Three-spin clusters in a Heisenberg magnet on a graph of five sites and eight bonds

Site i has spin sᵢ and spin vector Sᵢ (ħ = 1). Enclose the lowest eigenvalue E₀ of
  (a) H = S₁·S₂ + S₁·S₃ + 2S₂·S₃ + S₂·S₄ + S₂·S₅ + S₃·S₄ + S₃·S₅ + 2S₄·S₅, with all spins 1/2
  (b) H = S₁·S₂ + S₁·S₃ + 3S₂·S₃ + 2S₂·S₄ + 2S₂·S₅ + 2S₃·S₄ + 2S₃·S₅ + S₄·S₅, with all spins 1/2
  (c) H = 2S₁·S₂ + 4S₁·S₃ + 4S₂·S₃ + 4S₂·S₄ + 4S₂·S₅ + 4S₃·S₄ + 3S₃·S₅ + 4S₄·S₅, with all spins 1/2

Bounds are rounded outwards (lower ones down, upper ones up). Percentages come from the rounded numbers as printed.

(a) Giving each term its own lowest eigenvalue, E₀ ≥ −15/2. On the doublets of three spins ½, the swaps 2Sᵢ·Sⱼ + ½ act as reflections in mirrors 60° apart. So a cluster with couplings u, v, w has the levels −(u + v + w)/4 ± R/2, with R² = u² + v² + w² − uv − uw − vw, and a quartet at (u + v + w)/4. Split H into these parts:
  S₄·S₅ ≥ −3/4
  S₁·S₂ + S₁·S₃ + S₂·S₃ has R² = 1 + 1 + 1 − 1 − 1 − 1 = 0, minimum −3/4
  (1/2)S₂·S₃ + (1/2)S₂·S₄ + (1/2)S₃·S₄ has R² = 1/4 + 1/4 + 1/4 − 1/4 − 1/4 − 1/4 = 0, minimum −3/8
  (1/2)S₂·S₃ + (1/2)S₂·S₅ + (1/2)S₃·S₅ has R² = 0, minimum −3/8
  (1/2)S₂·S₄ + (1/2)S₂·S₅ + (1/2)S₄·S₅ has R² = 0, minimum −3/8
  (1/2)S₃·S₄ + (1/2)S₃·S₅ + (1/2)S₄·S₅ has R² = 0, minimum −3/8
The shared terms add up: 1 + 1/2 + 1/2 = 2 for S₄·S₅, S₂·S₃; 1/2 + 1/2 = 1 for S₂·S₄, S₃·S₄, S₂·S₅, S₃·S₅. So E₀ ≥ −3.

For an upper bound, take the state with
  the singlets S₂·S₃ = S₄·S₅ = −3/4
  S₁ᶻ = 1/2
A bond between separate factors of the state gives ⟨Sᵢᶻ⟩⟨Sⱼᶻ⟩. This gives ⟨H⟩ = 2·(−3/4) + 2·(−3/4) = −3. The bounds meet, so E₀ = −3.

(b) Term by term, E₀ ≥ −21/2. Split H into these parts:
  S₁·S₂ + S₁·S₃ has R² = 1 + 1 − 1 = 1, minimum −1
  (3/2)S₂·S₃ + (3/2)S₂·S₄ + (3/2)S₃·S₄ has R² = 9/4 + 9/4 + 9/4 − 9/4 − 9/4 − 9/4 = 0, minimum −9/8
  (3/2)S₂·S₃ + (3/2)S₂·S₅ + (3/2)S₃·S₅ has R² = 0, minimum −9/8
  (1/2)S₂·S₄ + (1/2)S₂·S₅ + (1/2)S₄·S₅ has R² = 0, minimum −3/8
  (1/2)S₃·S₄ + (1/2)S₃·S₅ + (1/2)S₄·S₅ has R² = 0, minimum −3/8
Here 3/2 + 3/2 = 3 for S₂·S₃; 3/2 + 1/2 = 2 for S₂·S₄, S₃·S₄, S₂·S₅, S₃·S₅; 1/2 + 1/2 = 1 for S₄·S₅. So E₀ ≥ −4.

For an upper bound, take 2a − b − c, where a = (2,4)(3,5), b = (1,2)(3,4), c = (1,3)(2,5) are products of singlets (↑↓ − ↓↑)/√2, with the free spin up. Between two of them, Sᵢ·Sⱼ is −3/4 or 3/4 times the overlap if their bonds link i to j in an odd or even number of steps, and otherwise 0. So
  ⟨a|H|a⟩ = (3/4)(−2 − 2) = −3
  ⟨a|b⟩ = −1/4, ⟨a|H|b⟩ = (−3/16)(−1 − 1 + 3 − 2 − 2 − 2 − 2 + 1) = 9/8
  ⟨a|c⟩ = −1/4, ⟨a|H|c⟩ = (−3/16)(−1 − 1 + 3 − 2 − 2 − 2 − 2 + 1) = 9/8
  ⟨b|H|b⟩ = (3/4)(−1 − 2) = −9/4
  ⟨b|c⟩ = 1/4, ⟨b|H|c⟩ = (3/16)(−1 − 1 + 3 − 2 − 2 − 2 − 2 + 1) = −9/8
  ⟨c|H|c⟩ = (3/4)(−1 − 2) = −9/4
and ⟨H⟩ = [4·(−3) − 4·(9/8) − 4·(9/8) − 9/4 + 2·(−9/8) − 9/4]/[4 − 4·(−1/4) − 4·(−1/4) + 1 + 2·(1/4) + 1] = −111/34 ≤ −3.2647.

Hence −4 ≤ E₀ ≤ −3.2647, a gap of 23% of the trial energy's depth below the spectrum's mean (at 0). Numerically (uncertified) E₀ ≈ −3.2808, so the lower bound has 98% of the slack.

(c) Term by term, E₀ ≥ −87/4. Split H into these parts:
  2S₁·S₂ + 2S₁·S₃ + (3/2)S₂·S₃ has R² = 4 + 4 + 9/4 − 4 − 3 − 3 = 1/4, minimum −13/8
  (3/2)S₁·S₃ + (3/2)S₃·S₄ has R² = 9/4 + 9/4 − 9/4 = 9/4, minimum −3/2
  (1/2)S₁·S₃ + (1/2)S₃·S₅ has R² = 1/4 + 1/4 − 1/4 = 1/4, minimum −1/2
  (5/4)S₂·S₃ + (5/4)S₂·S₄ + (5/4)S₃·S₄ has R² = 25/16 + 25/16 + 25/16 − 25/16 − 25/16 − 25/16 = 0, minimum −15/16
  (5/4)S₂·S₃ + (5/4)S₂·S₅ + (5/4)S₃·S₅ has R² = 0, minimum −15/16
  (11/4)S₂·S₄ + (11/4)S₂·S₅ + (11/4)S₄·S₅ has R² = 121/16 + 121/16 + 121/16 − 121/16 − 121/16 − 121/16 = 0, minimum −33/16
  (5/4)S₃·S₄ + (5/4)S₃·S₅ + (5/4)S₄·S₅ has R² = 0, minimum −15/16
Here 2 + 3/2 + 1/2 = 4 for S₁·S₃; 3/2 + 5/4 + 5/4 = 4 for S₂·S₃, S₃·S₄; 1/2 + 5/4 + 5/4 = 3 for S₃·S₅; 5/4 + 11/4 = 4 for S₂·S₄, S₂·S₅; 11/4 + 5/4 = 4 for S₄·S₅. So E₀ ≥ −17/2 = −8.5.

For an upper bound, take 3a − 3b + c, where a = (1,3)(2,5), b = (2,5)(3,4), c = (1,2)(3,4). So
  ⟨a|H|a⟩ = (3/4)(−4 − 4) = −6
  ⟨a|b⟩ = −1/2, ⟨a|H|b⟩ = (−3/8)(−4 − 4 − 4) = 9/2
  ⟨a|c⟩ = 1/4, ⟨a|H|c⟩ = (3/16)(−2 − 4 + 4 − 4 − 4 − 4 − 3 + 4) = −39/16
  ⟨b|H|b⟩ = (3/4)(−4 − 4) = −6
  ⟨b|c⟩ = −1/2, ⟨b|H|c⟩ = (−3/8)(−2 − 4 − 4) = 15/4
  ⟨c|H|c⟩ = (3/4)(−2 − 4) = −9/2
and ⟨H⟩ = [9·(−6) − 18·(9/2) + 6·(−39/16) + 9·(−6) − 6·(15/4) − 9/2]/[9 − 18·(−1/2) + 6·(1/4) + 9 − 6·(−1/2) + 1] = −369/52 ≤ −7.0961.

Hence −8.5 ≤ E₀ ≤ −7.0961, a gap of 20% of the trial energy's depth below the spectrum's mean (at 0). Numerically E₀ ≈ −7.1045, so the lower bound has over 99% of the slack.